Temple and Schur bounds for Cr₃Cu₂ as a fan of 3 triangles

Sites 1, 4, 5 are Cr³⁺ (s = 3/2); sites 2, 3 are Cu²⁺ (s = 1/2). H = Σ J Sᵢ·Sⱼ over 7 bonds (model values, cm⁻¹):
J = 10 on 1–2, 1–5, 3–4, 3–5, 4–5
J = −10 on 2–3
J = 9 on 2–5
Bound E(S), the lowest energy of total spin S, and find the ground state's spin.

Bounds are rounded outwards (lower ones down, upper ones up), and the squared elements w and the terms of Schur's sum are rounded up. Errors and differences come from the printed numbers.

With S(…) summing spins, H is H₀ = 10 S₁·S₂ + 10 S₃·S₄ + 10 S(1,2,3,4)·S₅ plus V = −10 S₂·S₃ − S₂·S₅. If S(1,2), S(3,4) and S(1,2,3,4) have spins a, b and c, H₀ has Kambe's levels ε = 5 a(a+1) + 5 b(b+1) − 5 c(c+1) + 5 S(S+1) − 63.75. Piece by piece,
  −10 S₂·S₃ ≥ −10×(1/2)×(1/2) = −2.5
  −S₂·S₅ ≥ −(1/2)×(3/2) = −0.75
So V ≥ −2.5 − 0.75 = −3.25.

By Weyl, a sector's nth level is at least its nth ε − 3.25; ρ is this bound for n = 2. Its first Kambe state has ⟨H⟩ = η ≥ E, where each bond of V adds J × projection factors × the dot product of the groups it joins. V's squared elements w to other states follow from 6j symbols, and only nonzero ones are listed. Temple gives E ≥ η − Σw/(ρ − η) if η < ρ. The Schur complement gives E ≥ L if L < ρ and Σ w/(ε − 3.25 − L) ≤ η − L.

S = 1/2, 8 multiplets: (a, b, c) = (1, 1, 2) at ε = −70, (1, 1, 1) at −50, (1, 2, 2) at −50, (2, 1, 2) at −50, …
  η = −70 − 10×(−1/4)×(−1/4) − 1×(−1/8)×(−9/2) = −71.1875, and ρ = −53.25.
  To (1, 1, 1) at −50: w = 5/256 < 0.019532
  To (1, 2, 2) at −50: w = 10²×9/256 < 3.5157
  To (2, 1, 2) at −50: w = (−10 − 3×1)²×9/256 < 5.9415
  To (2, 1, 1) at −30: w = 1/256 < 0.0039063
  To (2, 2, 2) at −30: w = 10²×21/256 < 8.2032
  Temple: E ≥ −71.1875 − 17.6838383/17.9375 ≥ −72.174.
  Schur: L = −71.908 works, as 0.019532/18.658 + 3.5157/18.658 + 5.9415/18.658 + 0.0039063/38.658 + 8.2032/38.658 ≤ 0.00105 + 0.18843 + 0.31845 + 0.00011 + 0.2122 = 0.72024 ≤ 0.7205.

S = 3/2, 13 multiplets: (a, b, c) = (1, 2, 3) at ε = −65, (2, 1, 3) at −65, (1, 1, 2) at −55, (2, 2, 3) at −45, …
  η = −65 − 10×(−1/4)×(1/4)×2 − 1×(−1/12)×(−6) = −64.25. The lowest ε is degenerate, so Weyl's E ≥ −68.25 stands.

Diagonalization certifies −71.72427 ≤ E(1/2) ≤ −71.72426. Errors from that upper end, relative to η − E ≈ −71.1875 + 71.72426 = 0.53676, with Schur and Ritz keeping the lowest Kambe states exactly:
  Weyl: ≥ −73.25 (284%)
  Temple: ≥ −72.174 (84%)
  1 state: ≥ −71.908 (34%), ≤ −71.1875 (100%)
  4 states: ≥ −71.744 (3.7%), ≤ −71.593 (24%)
  7 states: ≥ −71.72427 (<0.01%), ≤ −71.72426 (<0.01%)
Second-order perturbation theory, −71.1875 − 0.019532/20 − 3.5157/20 − 5.9415/20 − 0.0039063/40 − 8.2032/40 ≈ −71.867, is too low by 27% of η − E.

For other spins Weyl gives E(5/2) ≥ −63.25 from (2, 2, 4), E(7/2) ≥ −28.25 from (2, 2, 4), E(9/2) ≥ 16.75 from (2, 2, 4), and no less for the rest. So S = 1/2 is lowest, by between −68.25 + 71.72426 = 3.47426 and −64.25 + 71.72427 = 7.47427 cm⁻¹.